Free energy of the five-state Potts ferromagnet on the edge-decorated honeycomb lattice

The infinite edge-decorated honeycomb lattice has sites A to E in each cell (x,y). The bonds are A–B, A–C, A–E(0,−1), B–D(−1,0), C–D, D–E and their translates, where a bare letter means cell 0. Each site has one of the colours a, b, c, d, e, and δᵢⱼ is 1 for equal colours and 0 otherwise. The Boltzmann weight has a factor 10^δᵢⱼ for each bond. Z sums these weights on a box of N sites with free boundaries. Bound p = lim (ln Z)/N, which is −βf per site.

Bounds are rounded outwards (lower ones down, upper ones up). Gaps and percentages come from the printed numbers.

Give the states a, b, c, d, e independent probabilities (1/625, 1/625, 1/625, 621/625, 1/625) on A and D; (1/89, 1/89, 1/89, 85/89, 1/89) on B, C and E. By Gibbs–Bogoliubov, p is at least any state's entropy plus its mean log weight, here 0.16643 + 1.13882 ln 10, so p ≥ 2.7886.

Order the sites by y, then x, then letter, and write the weight as a product of one factor W per site, which depends on that site and on a few earlier ones, its shield. Summing over the last site turns its W into a number R(shield), and so on backwards, so each site multiplies Z by between min R and max R. Moving a positive factor from some sites in one W to their translates in another leaves p unchanged, and can make R more even. Each site is numbered 0, and its shield 1, 2, … is the first k of its list, but always includes those before the semicolon, with which it interacts.
A: E(0,−1); D(−1,0), E(1,−1), E(−1,0), E(2,−1), E(−2,0), E(3,−1)
B: A, D(−1,0);
C: A; E(1,−1), E(−1,0), E(2,−1), E(−2,0), E(3,−1), E(−3,0)
D: C; E(1,−1), E(−1,0), E(2,−1), E(−2,0), E(3,−1), E(−3,0)
E: D; E(−1,0), E(2,−1), E(1,−1), E(−2,0), E(3,−1), E(−3,0)
Shield states are listed up to permuting the colours.

With nothing moved, only the sites that interact with site 0 matter.
A: W = 10^δ₀₁, and R = 10 + 4 = 14 always.
B: W = 10^(δ₀₁ + δ₀₂), so R(aa) = 100 + 4 = 104, R(ab) = 2×10 + 3 = 23.
C: W = 10^δ₀₁, and R = 10 + 4 = 14 always.
D: W = 10^δ₀₁, and R = 10 + 4 = 14 always.
E: W = 10^δ₀₁, and R = 10 + 4 = 14 always.
Hence 14 × 23 × 14 × 14 × 14 ≤ e^(5p) ≤ 14 × 104 × 14 × 14 × 14, and 2.738 ≤ p ≤ 3.041.

At k = 2, move factors from 1,2 of A to 2,0 of D; 1,2 of B to 0,2 of A and 1,2 of D to 0,2 of C.
A: W = 10^δ₀₁ · (4/11)^δ₁₂ · (9/2)^δ₀₂, so R(aa) = 180/11 + 4×4/11 = 196/11, R(ab) = 10 + 9/2 + 3 = 35/2.
B: W = 10^(δ₀₁ + δ₀₂) · (2/9)^δ₁₂, so R(aa) = 200/9 + 4×2/9 = 208/9, R(ab) = 2×10 + 3 = 23.
C: W = 10^δ₀₁ · 2^δ₀₂, so R(aa) = 20 + 4 = 24, R(ab) = 10 + 2 + 3 = 15.
D: W = 10^δ₀₁ · (11/4)^δ₀₂ · (1/2)^δ₁₂, and R = 55/4 + 4×1/2 = 63/4 always.
E: W = 10^δ₀₁, and R = 10 + 4 = 14 always.
Hence 35/2 × 23 × 15 × 63/4 × 14 ≤ e^(5p) ≤ 196/11 × 208/9 × 24 × 63/4 × 14, and 2.820 ≤ p ≤ 2.919.

At k = 3, move factors from 1,2 of A to 2,0 of D; 1,3 of A to 2,0 of E; 1,2 of B to 0,2 of A; 1,2 of C to 0,3 of A; 1,2 of D to 0,2 of C; 1,3 of D to 0,3 of C and 1,2 of E to 0,3 of D.
A: W = 10^δ₀₁ · (5/14)^δ₁₂ · (3/4)^δ₁₃ · (9/2)^δ₀₂ · (8/5)^δ₀₃, so R(aaa) = 135/7 + 4×15/56 = 285/14, R(aab) = 225/14 + 4/7 + 3×5/14 = 124/7, R(aba) = 12 + 27/8 + 3×3/4 = 141/8, R(abb) = 10 + 36/5 + 3 = 101/5, R(abc) = 10 + 9/2 + 8/5 + 2 = 181/10.
B: W = 10^(δ₀₁ + δ₀₂) · (2/9)^δ₁₂, so R(aa) = 200/9 + 4×2/9 = 208/9, R(ab) = 2×10 + 3 = 23.
C: W = 10^δ₀₁ · (5/8)^δ₁₂ · 2^δ₀₂ · (9/8)^δ₀₃, so R(aaa) = 225/16 + 4×5/8 = 265/16, R(aab) = 25/2 + 45/64 + 3×5/8 = 965/64, R(aba) = 45/4 + 2 + 3 = 65/4, R(abb) = 10 + 9/4 + 3 = 61/4, R(abc) = 10 + 2 + 9/8 + 2 = 121/8.
D: W = 10^δ₀₁ · (14/5)^δ₀₂ · (1/2)^δ₁₂ · (8/9)^δ₁₃ · (17/14)^δ₀₃, so R(aaa) = 136/9 + 4×4/9 = 152/9, R(aab) = 14 + 17/28 + 3×1/2 = 451/28, R(aba) = 680/63 + 112/45 + 3×8/9 = 5024/315, R(abb) = 10 + 17/5 + 3 = 82/5, R(abc) = 10 + 14/5 + 17/14 + 2 = 1121/70.
E: W = 10^δ₀₁ · (4/3)^δ₀₂ · (14/17)^δ₁₂, so R(aaa) = R(aab) = 560/51 + 4×14/17 = 728/51, R(aba) = R(abb) = R(abc) = 10 + 4/3 + 3 = 43/3.
Hence 141/8 × 23 × 965/64 × 5024/315 × 728/51 ≤ e^(5p) ≤ 285/14 × 208/9 × 265/16 × 152/9 × 43/3, and 2.829 ≤ p ≤ 2.891.

Next, arbitrary moved factors are optimized for each side separately, the lower one by a local search. The upper bound is then the Markov entropy decomposition, which replaces the entropy per site by that of a site given its shield. Gaps are relative to Δ = p − 2.1621, the gain over uniformly random states, which is 0.688 at the midpoint of the best bounds.
k | shield states | p ≥ | p ≤ | gap/Δ | time
1 | 6 | 2.810 | 3.041 | 34% | 0.1 s
2 | 10 | 2.821 | 2.918 | 14% | 0.2 s
3 | 22 | 2.835 | 2.882 | 6.8% | 0.2 s
4 | 62 | 2.845 | 2.862 | 2.5% | 0.3 s
5 | 210 | 2.846 | 2.857 | 1.6% | 1 s
6 | 810 | 2.8485 | 2.8527 | 0.61% | 30 s
7 | 3,422 | 2.8488 | 2.8518 | 0.44% | 18 s

The Bethe approximation, 2.8450, lies 0.55% of Δ below the best lower bound. At k = 5, the upper bound is 3.041 with nothing moved, no better with one-site factors, 2.861 with pairs, 2.858 with triples and 2.857 with four-site factors, as with all factors.

The local distribution that attains the k = 7 upper bound has, uncertified, ⟨δᵢⱼ⟩ = 0.751, against 0.949 in the product state. With the weight 10^(δᵢⱼ) changed to w^(δᵢⱼ), the bounds on p are these.
w | product state ≥ | k = 5 ≥ | k = 5 ≤
4 | 1.942 | 2.173443 | 2.173463
6 | 2.228 | 2.44129 | 2.44175
8 | 2.536 | 2.6605 | 2.6634
10 | 2.788 | 2.846 | 2.857
15 | 3.260 | 3.2661 | 3.2741
20 | 3.600 | 3.6030 | 3.6053